Weighted Anderson clusters for a spin-½ Heisenberg strip with five sites, one triangle and two squares per cell

Each cell n ∈ ℤ has spins aₙ, bₙ, cₙ, dₙ and fₙ of length ½ (ħ = 1), and

H = Σₙ [aₙ·bₙ + aₙ·cₙ + bₙ·cₙ + bₙ·dₙ + cₙ·fₙ + cₙ·aₙ₊₁ + dₙ·fₙ + fₙ·bₙ₊₁].

Bound the ground-state energy per cell, e, by sharing each coupling among its copies in a finite cluster, equally and then optimally.

Gaps come from the printed, rounded bounds.

If the translates of K add up to H, then e is at least K's lowest level. All bounds are verified and rounded outwards. On the consecutive sites a₁, b₁, c₁, d₁, f₁, a₂, b₂ (written a₁…b₂), equal shares give

K = (1/2) (a₁·b₁ + a₂·b₂) + a₁·c₁ + b₁·c₁ + b₁·d₁ + c₁·f₁ + c₁·a₂ + d₁·f₁ + f₁·b₂.

The sectors of K begin at −2.994 for total spin ½ (14 multiplets), −2.267 for 3/2 (14), −0.736 for 5/2 (6) and 2 for 7/2 (1). So e ≥ −2.994.

The lowest multiplet has ⟨a₁·b₁⟩ = 0.08 and ⟨a₂·b₂⟩ = −0.43. To first order, moving part of a positive coupling to a copy with a higher mean raises the level. Optimizing and rounding gives

K = a₁·b₁ + a₁·c₁ + b₁·c₁ + b₁·d₁ + c₁·f₁ + c₁·a₂ + d₁·f₁ + f₁·b₂.

The sectors of K begin at −2.8674 for total spin ½, −2.276 for 3/2, −0.721 for 5/2 and 2 for 7/2. So e ≥ −2.868.

Matrix-product states of bond dimension χ give e ≤ −2.106 (χ = 2), −2.530 (χ = 4), −2.570 (χ = 8), −2.581 (χ = 16), −2.58399 (χ = 32) and −2.584 (χ = 48). For 13 of the 33 clusters tried, picked by their results, the table has the lower bound with equal shares, that level's total spin, and the bound with optimized shares. A gap is the distance to −2.584 as a fraction of |e| ≈ 2.584.

cluster | spins | states | equal shares | total spin | gap | optimized | gap | time
f₁…a₃ | 7 | 128 | −2.850 | ½ | 10% | −2.850 | 10% | 0.01 s
a₁…c₂ | 8 | 256 | −2.864 | 0 | 11% | −2.854 | 10% | 0.06 s
b₁…d₂ | 8 | 256 | −2.991 | 0 | 16% | −2.721 | 5.3% | 0.05 s
c₁…f₂ | 8 | 256 | −2.888 | 0 | 12% | −2.749 | 6.4% | 0.06 s
d₁…a₃ | 8 | 256 | −2.744 | 0 | 6.2% | −2.744 | 6.2% | 0.03 s
f₁…b₃ | 8 | 256 | −2.918 | 0 | 13% | −2.688 | 4.0% | 0.05 s
a₁…d₂ | 9 | 512 | −2.739 | ½ | 6.0% | −2.679 | 3.7% | 0.07 s
a₁…f₂ | 10 | 1024 | −2.886 | 0 | 12% | −2.677 | 3.6% | 0.2 s
a₁…a₃ | 11 | 2048 | −2.785 | ½ | 7.8% | −2.650 | 2.6% | 0.2 s
c₁…d₃ | 12 | 4096 | −2.758 | 0 | 6.7% | −2.628 | 1.7% | 0.4 s
f₁…a₄ | 12 | 4096 | −2.679 | 0 | 3.7% | −2.632 | 1.9% | 0.4 s
b₁…d₃ | 13 | 8192 | −2.772 | ½ | 7.3% | −2.628 | 1.7% | 0.7 s
a₁…d₃ | 14 | 16384 | −2.686 | 0 | 3.9% | −2.620 | 1.4% | 2 s

So −2.620 ≤ e ≤ −2.584. The lower bound comes from the row a₁…d₃, by a separate certificate that is not printed. Optimized, a₁…f₂ already beats the −2.679 of twelve spins with equal shares. The cluster a₁…c₂, which cuts c₀·a₁, f₀·b₁ on the left and b₂·d₂, c₂·f₂, c₂·a₃ on the right, leaves an optimized gap of 0.270, which is 2.6 times the 0.104 of f₁…b₃, which cuts c₁·f₁, c₁·a₂, d₁·f₁ on the left and a₃·c₃, b₃·c₃, b₃·d₃ on the right.

On a₁…d₃, the rounded shares below, listed from left to right, prove e ≥ −2.621. This cluster's −2.620 in the table above uses the shares before rounding. At the optimum, some state of the lowest level gives all copies of a term one mean. The means are uncertified.

term | copies' means at equal shares | new shares | common mean at the optimum | trial state
aₙ·bₙ | −0.51, −0.28, −0.15 | 0.09, 0.62, 0.29 | −0.302 | −0.316
aₙ·cₙ | 0.02, 0.01, −0.43 | 0.16, 0.62, 0.22 | −0.029 | −0.012
bₙ·cₙ | −0.14, −0.23, 0.001 | 0.16, 0.63, 0.21 | −0.197 | −0.199
bₙ·dₙ | −0.38, −0.29, −0.63 | 0.11, 0.71, 0.18 | −0.402 | −0.387
cₙ·fₙ | −0.29, −0.35 | 0.42, 0.58 | −0.324 | −0.335
cₙ·aₙ₊₁ | −0.61, −0.46 | 0.42, 0.58 | −0.559 | −0.551
dₙ·fₙ | −0.45, −0.51 | 0.38, 0.62 | −0.458 | −0.447
fₙ·bₙ₊₁ | −0.40, −0.28 | 0.6, 0.4 | −0.350 | −0.339

Periodic rings have the uncertified energies per cell −2.6698 for 2 cells (below [−2.620, −2.584]) and −2.5381 for 3 (above).

With coupling J on fₙ·bₙ₊₁, the cluster a₁…b₂ has these rounded best shares. The upper bounds use χ ≤ 16.

J | equal-share bound | shares of aₙ·bₙ | e ≥ | e ≤
0.25 | −2.685 | 0.9, 0.1 | −2.483 | −2.389
0.5 | −2.769 | 1, 0 | −2.597 | −2.439
1.5 | −3.272 | 1, 0 | −3.186 | −2.774
2 | −3.582 | 0.9, 0.1 | −3.517 | −3.010